Proving Temple's hypothesis for ¹Σ⁺, ³Σ⁺ and ³Π in Li₂He⁶⁺ (line with spacings R and 2R, R = 1 bohr)

Two electrons move in the continuum around fixed nuclei: Li(1), He and Li(2) lie on a line in that order, with spacings R and 2R, where R = 1. In atomic units Ĥ = h₁ + h₂ + 1/r₁₂, with h = −∇²/2 − 3/r_Li(1) − 2/r_He − 3/r_Li(2). Energies omit the nuclear repulsion, 6/1 + 6/2 + 9/3 = 12. The point group is C∞v, of whose rotations about the z axis only multiples of 45° are used to sort the states. In each of the sectors ¹Σ⁺ (totally symmetric), ³Σ⁺ and ³Π (transforming like x), the levels are E₀ ≤ E₁ ≤ …, with each multiplet counted once. How much repulsion must a bound on E₁ keep for Temple's inequality to bound E₀?

Bounds are rounded outwards (lower ones and ρ down, upper ones up). Gaps and widths come from the printed numbers, and the gaps are rounded up.

For a normalized ψ of K symmetrized correlated Gaussians, λ = ⟨Ĥ⟩ is an upper bound and r = (Ĥ − λ)ψ is the residual. If λ < ρ ≤ E₁, then (Ĥ − E₀)(Ĥ − ρ) ≥ 0, which gives Temple's E₀ ≥ λ − ‖r‖²/(ρ − λ). Even with half its kinetic energy, h is certified to stay above −14.4. So with T the electrons' kinetic energy and any s > 0, Ĥ + c ≥ (T + s)/2 for c = 28.8 + s/2. Dividing the product by Ĥ + c discounts the residual's short wavelengths, and gives the weighted bound E₀ ≥ λ − μ(ρ + c)/(ρ − λ) for a certified μ ≥ 2⟨r|(T + s)⁻¹|r⟩. Both norms are rounded up far enough to cover the rounding of λ.

The states of h below −1.99 are counted by the eigenvalues above 1 of its Birman–Schwinger kernel. Expanding that in 1518 Sturmians, with a bound on the rest, shows that eigenvalue number 18 is at most 0.967, so there are only 17: 7×σ + 4×π + δ. Gaussian orbitals |i⟩ approximate those, and 5×σ + 3×π more, marked °, allow for correlation. Bounds on their residuals prove h ≥ Σ eᵢ|i⟩⟨i| − 1.99(1 − P), where P projects on all 28. These are the main ones used below, with their radius about the centre of charge, their mean inverse distance from each kind of centre (which shows where they sit) and their e:

orbital | √⟨r²⟩ | ⟨1/r_Li(1)⟩ | ⟨1/r_He⟩ | ⟨1/r_Li(2)⟩ | e
1σ | 1.31 | 2.71 | 1.32 | 0.36 | −7.729
2σ | 1.67 | 0.35 | 0.53 | 2.94 | −6.531
3σ | 1.05 | 1.38 | 1.99 | 0.55 | −5.509
1π | 1.53 | 0.85 | 0.90 | 0.43 | −3.722
4σ | 1.6 | 0.65 | 0.92 | 0.76 | −3.357
2π | 1.9 | 0.51 | 0.56 | 0.73 | −3.006
6σ | 2.5 | 0.47 | 0.48 | 0.64 | −2.650
3π | 2.3 | 0.56 | 0.58 | 0.53 | −2.279
4π | 2.8 | 0.46 | 0.48 | 0.36 | −2.059
8σ° | 1.8 | 0.79 | 1.53 | 0.71 | −1.715
5π° | 2.1 | 0.68 | 0.58 | 0.97 | −1.446
10σ° | 1.5 | 2.02 | 1.28 | 0.55 | −1.225
7π° | 2.2 | 0.91 | 0.76 | 0.68 | −0.727

Without repulsion a configuration has its bare energy, the sum of its e. A state with an electron outside P is only known to lie above −7.729 − 1.99 = −9.719, a ceiling on every bound from these orbitals. Bazley's projection restores part of the repulsion: by Cauchy–Schwarz, 1/r₁₂ is at least the operator that is (Q r₁₂ Q)⁻¹ on a set Q of configurations and 0 elsewhere, so that replacement lowers every level. A bound is set either by an eigenvalue of the matrix inside Q or by something left outside. Q starts from the lowest two configurations. Each later step adds the lowest one outside if that holds the bound down, and otherwise the one that gains most at that step. The first few give a certificate: with their bare energies D on a diagonal and a rounded matrix M ≥ Q r₁₂ Q, completing squares in D + M⁻¹ − x leaves as many negative ones as there are eigenvalues below x. That is done with the exact M⁻¹ and shown rounded, without terms under 0.0005, and rounding M and x can leave it a little below the table's row for the same configurations. The conclusions use each table's last row, and not these short certificates. Each table also shows how far below λ the two bounds on E₀ fall with that ρ, rounded up.

¹Σ⁺ has 12·13/2 (σ⊗σ) + 7·8/2 (π⊗π) + 1·2/2 (δ⊗δ) = 107 configurations. With K = 256 (46 s), λ = −13.94559, ‖r‖² = 0.727, s = 5, c = 31.3 and μ = 2.14×10⁻⁵.

added to Q | its bare energy | ρ set by | ρ | ρ − λ | Temple gap | weighted gap
nothing |  | 1σ 2σ | −14.260 | −0.31441 | no bound | no bound
(1σ)² | −7.729 − 7.729 = −15.458 | Q's matrix | −14.199 | −0.25341 | no bound | no bound
1σ 2σ | −7.729 − 6.531 = −14.260 | Q's matrix | −13.896 | 0.04959 | 14.7 | 0.00752
1σ 3σ | −7.729 − 5.509 = −13.238 | Q's matrix | −13.890 | 0.05559 | 13.1 | 0.00671
2σ 3σ | −6.531 − 5.509 = −12.040 | Q's matrix | −13.885 | 0.06059 | 12.0 | 0.00616
1σ 4σ | −7.729 − 3.357 = −11.086 | Q's matrix | −13.883 | 0.06259 | 11.7 | 0.00596
1σ 6σ | −7.729 − 2.650 = −10.379 | Q's matrix | −13.881 | 0.06459 | 11.3 | 0.00578
all 107 |  | Q's matrix | −13.867 | 0.07859 | 9.26 | 0.00475

In this order it takes two configurations to lift ρ above λ. For the first three, with x = −13.891:

rows of M | rows of M⁻¹, to four decimals | diagonal of D + M⁻¹ − x
0.795  −0.076  −0.162 | 1.3080  0.0552  0.2203 | −0.2590
−0.076  2.785  −0.247 | 0.0552  0.3692  0.0978 | 0.0002
−0.162  −0.247  1.024 | 0.2203  0.0978  1.0350 | 1.6880

The quadratic form is about 1.688(v₃ + 0.130v₁ + 0.058v₂)² − 0.288(v₁ − 0.148v₂)² + 0.0008v₂². Outside Q nothing is below (2σ)² at −13.062, so E₁ ≥ −13.891, against the table's −13.890.

³Σ⁺ has 12·11/2 (σ⊗σ) + 7·6/2 (π⊗π) = 87 configurations. With K = 256 (48 s), λ = −13.8845216, ‖r‖² = 0.472, s = 5, c = 31.3 and μ = 4.32×10⁻⁶.

added to Q | its bare energy | ρ set by | ρ | ρ − λ | Temple gap | weighted gap
nothing |  | 1σ 3σ | −13.238 | 0.6465216 | 0.731 | 0.0001207
1σ 2σ | −7.729 − 6.531 = −14.260 | 1σ 3σ | −13.238 | 0.6465216 | 0.731 | 0.0001207
1σ 3σ | −7.729 − 5.509 = −13.238 | Q's matrix | −12.475 | 1.4095216 | 0.335 | 0.0000577
1σ 4σ | −7.729 − 3.357 = −11.086 | Q's matrix | −12.462 | 1.4225216 | 0.332 | 0.0000573
3σ 4σ | −5.509 − 3.357 = −8.866 | Q's matrix | −12.451 | 1.4335216 | 0.330 | 0.0000569
3σ 8σ° | −5.509 − 1.715 = −7.224 | Q's matrix | −12.445 | 1.4395216 | 0.328 | 0.0000566
3σ 10σ° | −5.509 − 1.225 = −6.734 | Q's matrix | −12.442 | 1.4425216 | 0.328 | 0.0000565
all 87 |  | Q's matrix | −12.401 | 1.4835216 | 0.319 | 0.0000551

Dropping the repulsion already gives ρ > λ. For the first three, with x = −12.463:

rows of M | rows of M⁻¹, to four decimals | diagonal of D + M⁻¹ − x
2.796  −0.195  0.150 | 0.3622  0.0491  −0.0208 | −1.4348
−0.195  1.328  −0.260 | 0.0491  0.7794  0.0978 | 0.0044
0.150  −0.260  1.997 | −0.0208  0.0978  0.5150 | 1.8920

The quadratic form is about 1.892(v₃ − 0.011v₁ + 0.052v₂)² − 1.435(v₁ − 0.035v₂)² + 0.0011v₂². Outside Q nothing is below 2σ 3σ at −12.040, so E₁ ≥ −12.463, against the table's −12.462.

³Π has 12·7 (σ⊗π) + 7·1 (π⊗δ) = 91 configurations. With K = 256 (76 s), λ = −10.73718, ‖r‖² = 0.433, s = 10, c = 33.8 and μ = 4.85×10⁻⁵. This ψ also reaches ³Φ, which Bazley's bound puts above −9.719.

added to Q | its bare energy | ρ set by | ρ | ρ − λ | Temple gap | weighted gap
nothing |  | 1σ 2π | −10.735 | 0.00218 | 199 | 0.51315
1σ 1π | −7.729 − 3.722 = −11.451 | 1σ 2π | −10.735 | 0.00218 | 199 | 0.51315
1σ 2π | −7.729 − 3.006 = −10.735 | Q's matrix | −10.297 | 0.44018 | 0.984 | 0.00259
1σ 3π | −7.729 − 2.279 = −10.008 | Q's matrix | −10.287 | 0.45018 | 0.962 | 0.00254
1σ 5π° | −7.729 − 1.446 = −9.175 | Q's matrix | −10.280 | 0.45718 | 0.948 | 0.00250
1σ 7π° | −7.729 − 0.727 = −8.456 | Q's matrix | −10.277 | 0.46018 | 0.941 | 0.00248
1σ 4π | −7.729 − 2.059 = −9.788 | Q's matrix | −10.272 | 0.46518 | 0.931 | 0.00246
all 91 |  | Q's matrix | −10.257 | 0.48018 | 0.902 | 0.00238

Dropping the repulsion already gives ρ > λ. For the first three, with x = −10.288:

rows of M | rows of M⁻¹, to four decimals | diagonal of D + M⁻¹ − x
1.534  −0.371  0.066 | 0.6764  0.1025  0.0065 | −0.4866
−0.371  2.486  −0.585 | 0.1025  0.4426  0.1065 | −0.0044
0.066  −0.585  2.368 | 0.0065  0.1065  0.4484 | 0.7284

The quadratic form is about 0.728(v₃ + 0.009v₁ + 0.146v₂)² − 0.487(v₁ − 0.209v₂)² + 0.0012v₂². Outside Q nothing is below 2σ 1π at −10.253, so E₁ ≥ −10.288, against the table's −10.287.

Below, E₀ is enclosed by λ and the smallest gap. Separate Ritz calculations bound E₁ from above. The width of E₀'s enclosure is given relative to the ionization energy (the ion's ground energy, from a separate trial function, less this level's upper bound: −7.728 + 13.945 = 6.217 for ¹Σ⁺, −7.728 + 13.884 = 6.156 for ³Σ⁺, −7.728 + 10.737 = 3.009 for ³Π).

sector | leading configurations of E₀ → E₁ (uncertified) | E₀ | width | E₁ | E₁ − E₀
¹Σ⁺ | (1σ)² (53%) → 1σ 2σ (54%) | [−13.95034, −13.94559] | 0.076% | [−13.867, −13.830] | [0.078, 0.121]
³Σ⁺ | 1σ 2σ (over 99%) → 1σ 3σ (99%) | [−13.8845767, −13.8845216] | 0.00090% | [−12.401, −12.383] | [1.483, 1.502]
³Π | 1σ 1π (91%) → 1σ 2π (89%) | [−10.73956, −10.73718] | 0.079% | [−10.257, −10.236] | [0.480, 0.504]

The second Ritz value of ψ's Gaussians, −12.380 in ³Σ⁺, is above E₁ and would be a false ρ. The lowest triplet is ³Σ⁺, as the same methods give ³Π ≥ −10.73956 and at least −9.719 in every other sector.